Three lower bounds compared for a linear rotor in an axial field

(a) A linear rotor has H = L² + V with V = cos θ − 2 cos²θ, in units of its rotational constant. E₀ is its lowest energy with L_z = 1. Bound E₀ by a solvable potential, by a factorization and by Temple's inequality.
(b) As in (a), with V = 2 cos θ − 2 cos²θ.

Bounds are rounded outwards (lower ones down, upper ones up), and energy variances are rounded up. Gaps, percentages and ratios of misses come from the rounded numbers as printed.

(a) Writing ψ = f(θ) sin θ e^(iϕ) turns H into −∇² + V on f, where ∇²f = f″ + 3f′ cot θ, with weight sin³θ, and V gains the constant 2. With c = cos θ ∈ [−1, 1] and the constant 2 included, V = −2c² + c + 2.

Without V, level n is n(n + 3). Since
  V + 1 = −2c² + c + 3 = (c + 1)(3 − 2c) ≥ 0
min–max gives E₀ ≥ −1.

For real W(θ), integrating ‖f′ + Wf‖² by parts gives H = A†A + U, with A = d/dθ + W and U = V + div W − W², where div W = W′ + 3W cot θ. As A†A ≥ 0, E₀ ≥ inf U, and a number lies under U if the difference can be written with no negative term. With W = (bc + a) sin θ, U = b²c⁴ + 2abc³ + (a² − b² + 5b − 2)c² + (−2ab + 4a + 1)c − a² − b + 2, and inf U is largest near a = −0.287 and b = 0.409. For W = (5c/12 − 7/24) sin θ,
  div W = 25c²/12 − 7c/6 − 5/12 and W² = −25c⁴/144 + 35c³/144 + 17c²/192 − 35c/144 + 49/576
  U = 25c⁴/144 − 35c³/144 − c²/192 + 11c/144 + 863/576
  U − 37/25 = (25/144)(c² − 7c/10 − 3/10)² + (1/72)(c + 1/8)² + 31/12800 ≥ 0
so E₀ ≥ 37/25 = 1.48.

Let E₁ be the next level in this sector. Without V, level n is n(n + 3). Since
  V + 1 = −2c² + c + 3 = (c + 1)(3 − 2c) ≥ 0
min–max gives E₁ ≥ 4 − 1 = 3. If E₁ ≥ ρ, then (H − E₀)(H − ρ) ≥ 0, so a state of mean energy η < ρ and variance σ² gives Temple's bounds η − σ²/(ρ − η) ≤ E₀ ≤ η.

For f = 1 − c/4 + c²/4, (H − 2)f = −c⁴/2 + 3c³/4 + c²/4 − 1/2. Averaging over the normalized measure, ⟨cⁿ⁺²⟩/⟨cⁿ⟩ = (n + 1)/(n + 5) and odd moments vanish, so ⟨c²⟩ = 1/5, ⟨c⁴⟩ = 3/35, ⟨c⁶⟩ = 1/21 and ⟨c⁸⟩ = 1/33. Then
  ‖f‖² = ⟨c⁴/16 − c³/8 + 9c²/16 − c/2 + 1⟩ = 3/560 + 9/80 + 1 = 313/280
  (f, (H − 2)f) = ⟨−c⁶/8 + 5c⁵/16 − 5c⁴/8 + 11c³/16 + c²/8 + c/8 − 1/2⟩ = −1/168 − 3/56 + 1/40 − 1/2 = −449/840
  ‖(H − 2)f‖² = ⟨c⁸/4 − 3c⁷/4 + 5c⁶/16 + 3c⁵/8 + 9c⁴/16 − 3c³/4 − c²/4 + 1/4⟩ = 1/132 + 5/336 + 27/560 − 1/20 + 1/4 = 2501/9240
so η = 2 + (−449/840)/(313/280) = 1429/939 and σ² = (2501/9240)/(313/280) − (449/939)² < 0.0135. Thus E₀ ≥ 1429/939 − 0.0135/(3 − 1429/939) > 1.5126.

So 1.5126 ≤ E₀ ≤ 1.5219, a gap of 0.21% of the height above the bottom of the well (4.52). Numerically (uncertified) E₀ ≈ 1.51939. On the same scale the lower bounds −1.0000, 1.4800 and 1.5126 miss it by 56%, 0.87% and 0.15%, and the upper by 0.056%. Here Temple's inequality comes 0.03939/0.00679 ≈ 5.8 times closer than the factorization.

(b) With c = cos θ ∈ [−1, 1] and the constant 2 included, V = −2c² + 2c + 2.

Without V, level n is n(n + 3). Since
  V + 2 = −2c² + 2c + 4 = (c + 1)(4 − 2c) ≥ 0
min–max gives E₀ ≥ −2.

With W = (bc + a) sin θ, U = b²c⁴ + 2abc³ + (a² − b² + 5b − 2)c² + (−2ab + 4a + 2)c − a² − b + 2, and inf U is largest near a = −0.541 and b = 0.361. For W = (3c/8 − 11/20) sin θ,
  div W = 15c²/8 − 11c/5 − 3/8 and W² = −9c⁴/64 + 33c³/80 − 259c²/1600 − 33c/80 + 121/400
  U = 9c⁴/64 − 33c³/80 + 59c²/1600 + 17c/80 + 529/400
  U − 63/50 = (c + 2/5)²[(1 − c)(123/320 − 9c/64) + 79/53600] + (2601/53600)(c − 32/255)² ≥ 0
so E₀ ≥ 63/50 = 1.26.

Without V, level n is n(n + 3). Since
  V + 2 = −2c² + 2c + 4 = (c + 1)(4 − 2c) ≥ 0
min–max gives E₁ ≥ 4 − 2 = 2.

For f = 1 − 3c/5 + 2c²/5, (H − 1)f = −4c⁴/5 + 2c³ + 6c²/5 − c + 1/5. Averaging over the normalized measure, ⟨cⁿ⁺²⟩/⟨cⁿ⟩ = (n + 1)/(n + 5) and odd moments vanish, so ⟨c²⟩ = 1/5, ⟨c⁴⟩ = 3/35, ⟨c⁶⟩ = 1/21 and ⟨c⁸⟩ = 1/33. Then
  ‖f‖² = ⟨4c⁴/25 − 12c³/25 + 29c²/25 − 6c/5 + 1⟩ = 12/875 + 29/125 + 1 = 218/175
  (f, (H − 1)f) = ⟨−8c⁶/25 + 32c⁵/25 − 38c⁴/25 + 22c³/25 + 47c²/25 − 28c/25 + 1/5⟩ = −8/525 − 114/875 + 47/125 + 1/5 = 226/525
  ‖(H − 1)f‖² = ⟨16c⁸/25 − 16c⁷/5 + 52c⁶/25 + 32c⁵/5 − 72c⁴/25 − 8c³/5 + 37c²/25 − 2c/5 + 1/25⟩ = 16/825 + 52/525 − 216/875 + 37/125 + 1/25 = 1998/9625
so η = 1 + (226/525)/(218/175) = 440/327 and σ² = (1998/9625)/(218/175) − (113/327)² < 0.0473. Thus E₀ ≥ 440/327 − 0.0473/(2 − 440/327) > 1.2732.

So 1.2732 ≤ E₀ ≤ 1.3456, a gap of 1.4% of the height above the bottom of the well (5.34). Numerically (uncertified) E₀ ≈ 1.34255. On the same scale the lower bounds −2.0000, 1.2600 and 1.2732 miss it by 63%, 1.5% and 1.3%, and the upper by 0.057%. Here Temple's inequality comes 0.08255/0.06935 ≈ 1.2 times closer than the factorization.